Using the spin of an open shell in a 2-RDM bound: 7 electrons in 6 orbitals of the radical cation of cyclopropanone with its C2–C4 bond stretched to 1.90 Å

C₃H₄O⁺, the radical cation of cyclopropanone (SMILES O=C1CC1, with its heavy atoms numbered from the left), with its C2–C4 bond stretched from 1.51 to 1.90 Å. Its heavy atoms lie in the xy plane. Bond lengths in Å: O–C2 1.13. We keep 7 electrons in 6 localized ROHF/6-31G orbitals of the doublet, and freeze the other 22. Filled in the mean field: 1 = sp(O), 2 = π(O–C2), 3 = πz(O–C2). Half filled: 4 = p(C4). Empty: 5 = πz*(O–C2), 6 = σ*(O–C2–C4).

H = Σ h_pq E_pq + ½ Σ (pq|rs)(E_pq E_rs − δ_qr E_ps), where E_pq = a_p†a_q + b_p†b_q, and a and b annihilate up and down electrons. Our bounds are for this finite model, defined by these rounded integrals, with h_pq = h_qp, (pq|rs) = (qp|rs) = (rs|pq) and all others zero. Repulsion integrals under 2 were replaced by their mean field. All energies are in millihartree.
h11 = −4632, h22 = −4114, h33 = −4056, h44 = −2162, h55 = −3201, h66 = −2797, h12 = −1, h14 = 4, h16 = 7, h24 = −415, h26 = 458, h35 = −648, h46 = 576
(11|11) = 905, (11|22) = 635, (11|33) = 617, (11|44) = 247, (11|55) = 493, (11|66) = 407, (22|22) = 633, (22|33) = 572, (22|44) = 284, (22|55) = 503, (22|66) = 469, (33|33) = 616, (33|44) = 269, (33|55) = 542, (33|66) = 444, (44|44) = 465, (44|55) = 293, (44|66) = 367, (55|55) = 570, (55|66) = 484, (66|66) = 517
(12|12) = 75, (13|13) = 70, (14|14) = 12, (15|15) = 49, (16|16) = 32, (23|23) = 26, (24|24) = 44, (25|25) = 15, (26|26) = 112, (34|34) = 4, (35|35) = 162, (36|36) = 12, (45|45) = 5, (46|46) = 87, (56|56) = 21
(11|12) = −2, (11|16) = −4, (11|24) = 126, (11|26) = −163, (11|35) = 210, (11|46) = −116, (22|12) = 2, (22|16) = −3, (22|24) = 88, (22|26) = −87, (22|35) = 103, (22|46) = −113, (33|16) = −2, (33|24) = 71, (33|26) = −63, (33|35) = 106, (33|46) = −102, (44|12) = −5, (44|14) = −4, (44|16) = 7, (44|24) = −32, (44|26) = 14, (44|35) = −20, (44|46) = 80, (55|24) = 26, (55|26) = 14, (55|35) = −8, (55|46) = −93, (66|14) = −3, (66|16) = 4, (66|26) = 44, (66|35) = −32, (66|46) = −53
(12|14) = 29, (12|16) = −46, (13|15) = 56, (14|16) = −20, (15|56) = 2, (16|24) = −3, (16|26) = 3, (16|35) = −2, (16|46) = 3, (23|25) = 9, (23|34) = 5, (23|36) = −5, (23|45) = 8, (23|56) = −16, (24|26) = −61, (24|35) = 63, (24|46) = −30, (25|34) = 7, (25|36) = −13, (25|56) = 3, (26|35) = −109, (26|46) = 7, (34|36) = −5, (35|46) = −17, (36|56) = −6, (45|56) = −7

How cheaply can we narrow the window on the energy E of the lowest doublet, and how much comes from its spin alone? The variational 2-RDM (two-electron reduced density matrix) lower bound, or bootstrap, is a semidefinite program. Its unknowns are the one- and two-body moments (expectation values), and it minimizes ⟨H⟩ under conditions that the true state meets. The moments that it finds, the minimizer, need not be those of any state. They can be taken real, and averaged over spin rotations and the changes of orbitals' signs that leave H unchanged. For an open shell, averaging over rotations makes the program smaller but the bound weaker. We start with the sum rules ⟨N⟩ = 7, ⟨E_pq N⟩ = 7⟨E_pq⟩ and ⟨S²⟩ = ¾, and with ⟨O†O⟩ ≥ 0 for every O that removes two electrons (the P condition), adds two (Q) or moves one (G). Our plan from the start is to take the state with Sz = S in place of the average over rotations. In the first step we compare that with some cheap conditions, and then we set a target for the gap. At each later step we try further conditions, going on to larger ones, up to a limit, if none gains much. We shortlist them by their results, and from that list keep the cheapest that meets the target, or else the cheapest that gains at least two thirds as much as the best.

For orbital 1, say, α1 = a1†a1, β1 = b1†b1, α1′ = 1 − α1, n1 = E11, m1 = 2 − n1, S1 is its spin, and z1, s1 and d1 project on zero, single and double occupation. A configuration lists the number of electrons in each orbital. The upper bound comes from a trial state, here the lowest doublet eigenvector, at −17190.519. Its main configurations, with their weights rounded down, are 222100 94.0%, 211111 1.7%, 220120 1.5%, 202102 0.63%, 212101 0.59%, 211210 0.51%. Numbers are computed in floating point unless they are called proved. Proved bounds are rounded outwards. Unproved energies and gains can be off by 1 in their last digit, as we round them so that they add up. Working uses the printed numbers, an expectation value given without working uses the unrounded moments, and a 0 may be a small number rounded.

Step 1. P, Q and G give −17196.892, which leaves a gap of 6.373. We show a few of the moments, rounded, in units of 10⁻⁴. We mostly pick ones that differ a lot from the trial state's, or that a test below depends on.
moment | meaning | trial state | minimizer
d6 | σ*(O–C2–C4) doubly occupied | 72 | 157
m2n6 | holes in π(O–C2) times electrons in σ*(O–C2–C4) | 571 | 785
S3·S4 | spin correlation of πz(O–C2) and p(C4) | −2 | 133
S4·S5 | spin correlation of p(C4) and πz*(O–C2) | 2 | 43
S4·S6 | spin correlation of p(C4) and σ*(O–C2–C4) | −62 | −172
E62 | an electron from π(O–C2) to σ*(O–C2–C4) | 363 | 327
E53² | a pair from πz(O–C2) to πz*(O–C2) | −2442 | −2643
Against the trial state, the minimizer changes the terms of H that move no electrons by +12.80. Among the others, it saves most on moving an electron from π(O–C2) to σ*(O–C2–C4) (−4.55), then a pair from πz(O–C2) to πz*(O–C2) (−3.26), then a pair from π(O–C2) to σ*(O–C2–C4) (−2.91).

In this step we search separately for inequalities that involve the total spin, and reserve up to two numbered tests for them, even if other kinds of test promise more. To find the other numbered tests, we scan thousands of simple inequalities at the minimizer, and pick a few that it breaks, favouring short ones with a large estimated gain.

(1) While σ*(O–C2–C4) holds one electron, the other orbitals have spin 0 or 1, to make ½ in all. Then S6·S = ½(S² + S6² − (S − S6)²) is ¾ or −¼. So S6·S ≥ −¼ s6.
⟨S6·S⟩ = ⟨¾ s6 + S1·S6 + S2·S6 + S3·S6 + S4·S6 + S5·S6⟩ = ¾(158) + 0 + (−109) + 46 + (−172) + (−36) = −152.5
⟨¼ s6 + S6·S⟩ = ¼(158) + (−152.5) = −113, which is impossible. The trial state gives 81. Mixing in 113/194 ≈ 58% of the trial state would repair it, so alone it can close at most that much of the gap.

(2) Let T = S3 + S5, the spin of πz(O–C2) and πz*(O–C2), and R = S − T. They must couple to spin ½, so T·S = ½(S² + T² − R²) is 0 if T² = 0, and otherwise has these ranges: T² = ¾, −¼ to ¾; T² = 2, −½ to 1. So T² − T·S ≥ 0.
⟨T·R⟩ = ⟨S1·S3 + S2·S3 + S3·S4 + S3·S6 + S1·S5 + S2·S5 + S4·S5 + S5·S6⟩ = 0 + (−72) + 133 + 46 + 0 + 58 + 43 + (−36) = 172
With T·S = T² + T·R, ⟨T² − T·S⟩ = ⟨−T·R⟩ = −172, which is impossible. The trial state gives 18.8.

(3) X = α4 + α6 − α2′ takes integer values, so X(X − 1) ≥ 0.
⟨½X(X − 1)⟩ = ⟨α2′ − α2′α4 − α2′α6 + α4α6⟩ = 301 − 185 − 233 + 53 = −64, which is impossible. The trial state gives 5.8.

Erdahl's T2 condition is ⟨O†O + OO†⟩ ≥ 0 for any sum O of products of a creator followed by two annihilators. The three-body terms cancel. T2′ extends T2 by letting each of its two squares add its own single annihilators, on any of the same orbitals, to O. Braces limit O to some orbitals. Three sets in braces give the orbitals for each of O's three factors. Doublet or quartet limits O to that spin. We can ask that a few orbitals have a positive reduced density matrix, with only the electron numbers and spins that the other orbitals can complete. Its higher moments are new unknowns, shared with any other condition on those orbitals.
A condition's cost is its number of Lagrange multipliers: one for an equation or inequality, and r(r + 1)/2 for each spin block with r rows, which makes 2034 for P, Q and G. Its least eigenvalue is that of its matrix at the current minimizer, in the moments' units, with a row for each distinct product of operators. Its gain is the rise in the bound when we add it and solve again. A density matrix has a row for each allowed state. Higher moments are chosen to make the least eigenvalue as large as possible, even where kept conditions share them.
Instead of averaging over rotations, we can take the member |ψ⟩ of the multiplet with Sz = S. Its up and down moments are then separate unknowns, the sum rules say that N↑ − 4, N↓ − 3 and S₊ = Σ a_p†b_p annihilate it, and each block has one change in Sz instead of one spin.
To search for good orbitals for a type of condition, we estimate the gains of many choices, solve with up to three of the most promising, and list the best. Other candidates may just take the orbitals of a numbered test. In all we solve with 18 conditions, and list 11.
condition | cost | least eigenvalue | gain
(1) alone | 1 | – | 0.179
(3) alone | 1 | – | 0.712
(2) alone | 1 | – | 0.592
(1) for every choice of orbitals | 6 | – | 0.179
(2) for every choice of orbitals | 15 | – | 0.592
density matrix of {2,4,6} | 104 | −7.9 | 2.078
quartet T2 on {2,3,4,6} | 300 | −115 | 1.713
T2 on {2,4,6} | 423 | −113 | 1.711
quartet T2 on {2,4,6}†{2,4,5,6}{3,4,5,6} | 465 | −113 | 2.243
T2′ on {2,4,6} | 606 | −119 | 1.771
P, Q and G for Sz = S | 5772 | – | 3.806
Taking Sz = S gains most in this table, but we put a low cap on the others' cost. Adding all of T1 instead, as defined below, would gain 3.652 at a cost of 2695. As planned, we take Sz = S from now on, and the gap falls to 2.567. We set a target of 0.2.

Step 2.
moment | meaning | trial state | minimizer
n5 | electrons in πz*(O–C2) | 592 | 644
m3n5 | holes in πz(O–C2) times electrons in πz*(O–C2) | 912 | 1009
α2 − β2 | spin density of π(O–C2) | 155 | 176
α4 − β4 | spin density of p(C4) | 9827 | 9793
E62E53 | electrons from π(O–C2) to σ*(O–C2–C4) and from πz(O–C2) to πz*(O–C2) | 2503 | 2623

T1 is like T2, but for products of three annihilators. The negative eigenvalues of the whole T1 matrix, over spin orbitals, add up to −199 in those units, with most weight on products of the orbitals 256 (9%), 246 (8%), 356 (6%) and 135 (6%). Those of T2 add up to −1108, led by 5†35 (4%), 2†35 (3%), 3†35 (3%) and 6†26 (3%).

(4) This tests the amplitude for moving two electrons from πz(O–C2) and πz*(O–C2) to π(O–C2) and σ*(O–C2–C4) with the T1 operators u = a1b2b6 and v = a1b3b5, writing (u,v) for ⟨u†v + vu†⟩.
(u,u) = ⟨α1β2β6 + α1′β2′β6′⟩ = ⟨β6 + α1′β2′ − α1′β6 − β2′β6⟩ = 225 + 2 − 4 − 220 = 3
(v,v) = ⟨α1β3β5 + α1′β3′β5′⟩ = ⟨β5 + α1′β3′ − α1′β5 − β3′β5⟩ = 306 + 1 − 9 − 301 = −3, which is already impossible
(u,v) = ⟨b2†b6†b5b3⟩ = 5
For O = u − v, (O,O) = 3 + (−3) − 2(5) = −10, which is impossible. The trial state gives 1.

(5) X = α1′ + α3′ + β3′ − β5 takes integer values, so X(X − 1) ≥ 0.
⟨½X(X − 1)⟩ = ⟨β5 + α1′α3′ + α1′β3′ − α1′β5 + α3′β3′ − α3′β5 − β3′β5⟩ = 306 + 1 + 1 − 9 + 187 − 193 − 301 = −8, which is impossible. The trial state gives 2.7. So alone it can close at most 8/10.7 ≈ 75% of the gap.

Spin-resolved P, Q and G count only the part of O|ψ⟩ whose spin equals its Sz = M ≥ 0. With O′ = [S₊, O] and O″ = [S₊, O′], its squared norm is ⟨O†O⟩ − ⟨O′†O′⟩/(2M + 2) + ⟨O″†O″⟩/(2(2M + 2)(2M + 3)). The quadrupole sum rules say that all two-body operators of spin 2 have zero expectation in a doublet.
We solve with 21 conditions, and list 12. From a long list like this one we also drop some at random, but never the best of all.
condition | cost | least eigenvalue | gain
(4) alone | 1 | – | 0.073
(5) alone | 1 | – | 0.046
(4) with any coefficients | 3 | −5.5 | 0.084
T2 on {1,6} | 116 | −0.87 | 0.006
quadrupole sum rules | 120 | – | 0.099
density matrix of {1,3,5} | 218 | – | 0.111
spin-resolved Q | 786 | −2.7 | 0.034
spin-resolved P | 786 | −3.3 | 0.010
density matrices of {1,3,5}, {2,3,5}, {2,4,6} and {3,5,6} | 872 | – | 0.336
T2 on {2,3,4,6}†{2,3,5}{2,3,5} | 2508 | −12 | 0.230
T1 on {2,3,4,5,6} | 2660 | −11 | 0.461
spin-resolved G | 3294 | −13 | 0.373
We keep the density matrices of {1,3,5}, {2,3,5}, {2,4,6} and {3,5,6}, and the gap falls to 2.231.

Step 3.
moment | meaning | trial state | minimizer
m3 | holes in πz(O–C2) | 579 | 626
n5 | electrons in πz*(O–C2) | 592 | 640
α2 − β2 | spin density of π(O–C2) | 155 | 167
α4 − β4 | spin density of p(C4) | 9827 | 9802
E62E53 | electrons from π(O–C2) to σ*(O–C2–C4) and from πz(O–C2) to πz*(O–C2) | 2503 | 2622

The negative eigenvalues of T1 add up to −174, led by 256 (9%), 236 (9%), 356 (7%) and 246 (7%). Those of T2 add up to −957, led by 5†35 (4%), 3†35 (3%), 5†26 (3%) and 3†26 (3%).

We solve with 20 conditions, and list 12.
condition | cost | least eigenvalue | gain
quadrupole sum rules | 120 | – | 0.036
T2′ on {2,4,6}†{3,5}{3,5} | 662 | −5.4 | 0.025
spin-resolved P | 786 | −3.1 | 0.014
spin-resolved Q | 786 | −6.7 | 0.026
density matrices of {1,2,4}, {1,2,6}, {1,3,4} and {1,4,6} | 872 | – | 0.073
T2 on {1,2,4} | 1422 | −2.6 | 0.024
T2′ on {1,2,6} | 1896 | −2.4 | 0.025
T1 on {2,3,4,5,6} | 2660 | −11 | 0.230
spin-resolved G | 3294 | −9.3 | 0.193
all of T1 | 8610 | −12 | 0.438
T2′ on {2,3,4,5,6}†{2,3,5,6}{2,3,5,6} | 15450 | −18 | 1.192
T2 on {2,3,5,6}†{2,4,5,6}{3,4,5,6} | 19196 | −17 | 0.522
We keep T2′ on {2,3,4,5,6}†{2,3,5,6}{2,3,5,6}, and the gap falls to 1.039.

Step 4. The unit is now 10⁻⁵.
moment | meaning | trial state | minimizer
n5 | electrons in πz*(O–C2) | 5915 | 6125
z1 | sp(O) empty | 93 | 117
α4 − β4 | spin density of p(C4) | 98269 | 98137
α5 − β5 | spin density of πz*(O–C2) | 162 | 252
E62E53 | electrons from π(O–C2) to σ*(O–C2–C4) and from πz(O–C2) to πz*(O–C2) | 25030 | 25430
Against the trial state, the minimizer changes the terms of H that move no electrons by +2.63. Among the others, it saves most on moving two electrons from π(O–C2) and πz(O–C2) to πz*(O–C2) and σ*(O–C2–C4) (−0.86), then an electron from π(O–C2) to σ*(O–C2–C4) (−0.51), then a pair from πz(O–C2) to πz*(O–C2) (−0.48).

The negative eigenvalues of T1 add up to −404, led by 355 (12%), 266 (9%), 256 (8%) and 246 (7%). Those of T2 add up to −2718, led by 5†35 (4%), 1†16 (3%), 1†12 (3%) and 1†15 (3%).

(6) X = α1′ + β2′ − β1′ takes integer values, so X(X − 1) ≥ 0.
⟨½X(X − 1)⟩ = ⟨β1′ − α1′β1′ + α1′β2′ − β1′β2′⟩ = 121 − 117 + 9 − 30 = −17, which is impossible. The trial state gives 1.5.

We solve with 13 conditions, and list 12.
condition | cost | least eigenvalue | gain
density matrix of {1,2} | 26 | – | 0.011
(6) for every choice of orbitals | 30 | – | 0.006
quadrupole sum rules | 120 | – | 0.020
density matrix of {1,2,6} | 218 | – | 0.028
spin-resolved P | 786 | −1.9 | 0.001
spin-resolved Q | 786 | −15 | 0.006
spin-resolved G | 3294 | −30 | 0.049
T2′ on {1,3,4,5}†{1}{2,3,5,6} | 3932 | −32 | 0.022
T2 on {1,2,3,6} | 8432 | −28 | 0.024
all of T1 | 8610 | −47 | 0.146
T2 on {2,3,5,6}†{2,4,5,6}{3,4,5,6} | 19196 | −19 | 0.034
T2′ on {1,2,3,5,6}†{4,5,6}{1,2,3,4,5,6} | 46716 | −38 | 0.099
The last addition has cut the gain of T2 on {2,3,5,6}†{2,4,5,6}{3,4,5,6} from 0.522 to 0.034. We keep all of T1, and the gap falls to 0.893.

Step 5. The unit is now 10⁻⁴.
moment | meaning | trial state | minimizer
n5 | electrons in πz*(O–C2) | 592 | 610
n6 | electrons in σ*(O–C2–C4) | 423 | 440
α4 − β4 | spin density of p(C4) | 9827 | 9812
α5 − β5 | spin density of πz*(O–C2) | 16 | 22
E62E53 | electrons from π(O–C2) to σ*(O–C2–C4) and from πz(O–C2) to πz*(O–C2) | 2503 | 2535

The negative eigenvalues of T2 add up to −133, led by 5†35 (5%), 1†12 (5%), 1†16 (4%) and 3†35 (4%).

We solve with 9 conditions, and list 7.
condition | cost | least eigenvalue | gain
quadrupole sum rules | 120 | – | 0.021
density matrix of {1,2,6} | 218 | – | 0.020
spin-resolved Q | 786 | −0.44 | 0.003
spin-resolved P | 786 | −0.29 | 0.000
density matrices of {1,2,3}, {1,2,4}, {1,2,6} and {1,4,6} | 872 | – | 0.030
T2 on {1}†{1,3,5,6}{2,3,4,5,6} | 2280 | −1.9 | 0.020
spin-resolved G | 3294 | −1.6 | 0.028
We keep the quadrupole sum rules, and the gap falls to 0.872.

Step 6.
moment | meaning | trial state | minimizer
n5 | electrons in πz*(O–C2) | 592 | 609
n6 | electrons in σ*(O–C2–C4) | 423 | 440
α4 − β4 | spin density of p(C4) | 9827 | 9812
α5 − β5 | spin density of πz*(O–C2) | 16 | 24
E62E53 | electrons from π(O–C2) to σ*(O–C2–C4) and from πz(O–C2) to πz*(O–C2) | 2503 | 2536

The negative eigenvalues of T2 add up to −116, led by 5†35 (6%), 1†12 (4%), 3†35 (4%) and 5†36 (4%).

We solve with 8 conditions, and list 7.
condition | cost | least eigenvalue | gain
density matrix of {1,2,6} | 218 | – | 0.015
spin-resolved P | 786 | −0.01 | 0.000
spin-resolved Q | 786 | −0.35 | 0.001
density matrices of {1,2,3}, {1,2,4}, {1,2,6} and {1,4,6} | 872 | – | 0.023
spin-resolved G | 3294 | −1.3 | 0.031
T2 on {2,3,4,5,6}†{2,3,5,6}{2,3,4,5,6} | 31620 | −4.2 | 0.245
T2′ on {1,3,4,5,6}†{3,5,6}{1,2,3,4,5,6} | 46716 | −5.1 | 0.085
We keep T2 on {2,3,4,5,6}†{2,3,5,6}{2,3,4,5,6}, and the gap falls to 0.627.

We stop here, at our limit of six steps.

The bound falls short of the target. All three spin-resolved conditions and the quadrupole sum rules, in place of our additions, would leave 2.050. Leaving out each addition in turn would lose 0.024, 0.130, 0.121, 0.015 and 0.245. For comparison, P, Q and G for Sz = S would leave 1.835 with all of T1 at a cost of 8610, or 0.243 with all of T2′ at a cost of 109632.

For the conditions that we kept, the Lagrange multipliers write H as a constant plus terms with nonnegative expectation values (a sum-of-squares certificate, too long to print). Rounding them and the trial state, checking in exact arithmetic and rounding the result outwards proves −17191.147 ≤ E ≤ −17190.519.
Evaluating the certificate in the trial state shows where the remaining gap is, rounded so as to add up: 0.003 in P, 0.059 in Q, 0.141 in G, 0.021 in the density matrices of {1,3,5}, {2,3,5}, {2,4,6} and {3,5,6}, 0.149 in T2′ on {2,3,4,5,6}†{2,3,5,6}{2,3,5,6}, 0.032 in all of T1 and 0.222 in T2 on {2,3,4,5,6}†{2,3,5,6}{2,3,4,5,6}. The other condition has under 0.001.